The monomer–dimer gas on the stacked Shastry–Sutherland lattice

The infinite stacked Shastry–Sutherland lattice has sites A, B, C and D in each cell (r₁,r₂,r₃). The bonds are A–A(0,0,1), A–B, A–B(1,0,0), A–C, A–C(0,−1,0), A–D(1,−1,0), B–B(0,0,1), B–C, B–D, B–D(0,−1,0), C–C(0,0,1), C–D, C–D(1,0,0), D–D(0,0,1) and their translates, where a bare letter means cell 0. Dimers cover bonds, no two sharing a site, with activity z = 1. Bound the pressure p = lim (ln Z)/N per site.

Bounds are rounded outwards (lower ones down, upper ones up), and the gaps between them come from the printed numbers.

By Heilmann–Lieb the matching polynomial's roots are real, with squares x ≤ 4(7 − 1) = 24. So p is the mean of g(x) = ½ ln(1 + x), whose derivatives alternate in sign. By Godsil, ⟨xᵏ⟩ counts closed walks of length 2k on the tree of self-avoiding paths.

From any site, the paths of 1, 2, … steps number 7, 42, 246, 1418, 8114, and the closed walks of 2, 4, … steps 7, 7² + 7×6 = 91, 7³ + 2×7×42 + 7×6² + 246 = 1429, then 24639 and 449287.
With four rings of 3 bonds per cell, the mean first departs from that on the tree of all non-reversing paths at k = 3: 1435 − 6×4/4 = 1429.

For k = 0, 1, …, the moments mₖ = ⟨xᵏ⟩ begin 1, 7, 91, 1429, 24639, 449287, 8503909, 165299925. The means of (24 − x)xᵏ begin 17, 77, 755, 9657, 142049, 2278979.

A Gauss, Radau or Lobatto rule replaces the spectrum by a few weighted nodes with the same moments up to order K, fixing none, one or both ends of x's range as nodes. The others are the roots of a polynomial that is orthogonal under the weight which vanishes at those ends. The rule integrates a Hermite interpolant of g, whose remainder has one sign, so rules with a node at 0 give lower bounds and the others upper bounds.
K = 1: Lobatto gives (17/24) g(0) + (7/24) g(24), so p ≥ 0.469.
   Gauss gives g(7), so p ≤ 1.040.
K = 2: Radau gives (6/13) g(0) + (7/13) g(13), so p ≥ 0.710.
   Radau gives (289/331) g(77/17) + (42/331) g(24) ≈ 0.747 + 0.204, so p ≤ 0.951.
K = 3: Lobatto gives 0.3811 g(0) + 0.55323 g(755/77) + (287/4372) g(24) ≈ 0 + 0.658 + 0.106, so p ≥ 0.764.
   Gauss, from the roots of 7x² − 132x + 287, gives 0.6755 g((66 − √2347)/7) + 0.3245 g((66 + √2347)/7) ≈ 0.424 + 0.463, so p ≤ 0.887.
K = 4: Radau, from the roots of 861x² − 21217x + 100054, gives 0.2987 g(0) + 0.4881 g(6.354) + 0.2132 g(18.29) ≈ 0 + 0.487 + 0.315, so p ≥ 0.802.
   Radau, from the roots of 3453x² − 53017x + 86782, gives 0.59184 g(1.8629) + 0.3710 g(13.49) + 0.03720 g(24) ≈ 0.3113 + 0.4959 + 0.0599, so p ≤ 0.868.
K = 5: Lobatto, from the roots of 86782x² − 1823369x + 6994673, gives 0.26229 g(0) + 0.45396 g(5.050) + 0.26154 g(15.96) + 0.022212 g(24) ≈ 0 + 0.4086 + 0.3702 + 0.0357, so p ≥ 0.814.
   Gauss, from the roots of 14943x³ − 454176x² + 3357182x − 3523805, gives 0.49063 g(1.2534) + 0.3602 g(9.656) + 0.1492 g(19.48) ≈ 0.1993 + 0.4261 + 0.2253, so p ≤ 0.851.

Gaps are relative to the last row's midpoint, p ≈ 0.834, and K = 9 is skipped.
K | p ≥ | p ≤ | gap/p
6 | 0.824 | 0.845 | 2.5%
7 | 0.827 | 0.840 | 1.6%
8 | 0.8309 | 0.8380 | 0.85%
10 | 0.8330 | 0.8357 | 0.32%
These rules and 10 exact moments took 2 s. The Mayer series begins 7/2 − 91/4 + 1429/6 − 24639/8 ≈ −2861, with growing terms. At K = 8, knowing only x ≤ 48 gives p ≤ 0.8391, and having no ceiling p ≤ 0.8399, which multiply the gap by 1.2 and 1.3.

The covered share of the sites is ρ = ⟨zx/(1 + zx)⟩. Its derivatives in x alternate too, and the rules without the top node are Padé approximants. These are the first few.
ρ ≤ 7z/(1 + 7z) = 0.8750
ρ ≥ 7z/(1 + 13z) = 0.5000
ρ ≤ (49z + 287z²)/(7 + 132z + 287z²) ≤ 0.7888
ρ ≥ (6027z + 70168z²)/(861 + 21217z + 100054z²) ≥ 0.6238
ρ ≤ (104601z + 1819419z² + 3523805z³)/(14943 + 454176z + 3357182z² + 3523805z³) ≤ 0.7412
K = 10 gives 0.693 ≤ ρ ≤ 0.706. The Bethe approximation, which ignores rings, gives p ≈ 0.8352, and that is not excluded by the bounds. As z → ∞, the upper rule for ½⟨ln x⟩ puts the entropy of close-packed dimers at most 0.6106 per site, where the Brègman–Kahn–Lovász bound ln(7!)/14 is 0.6090.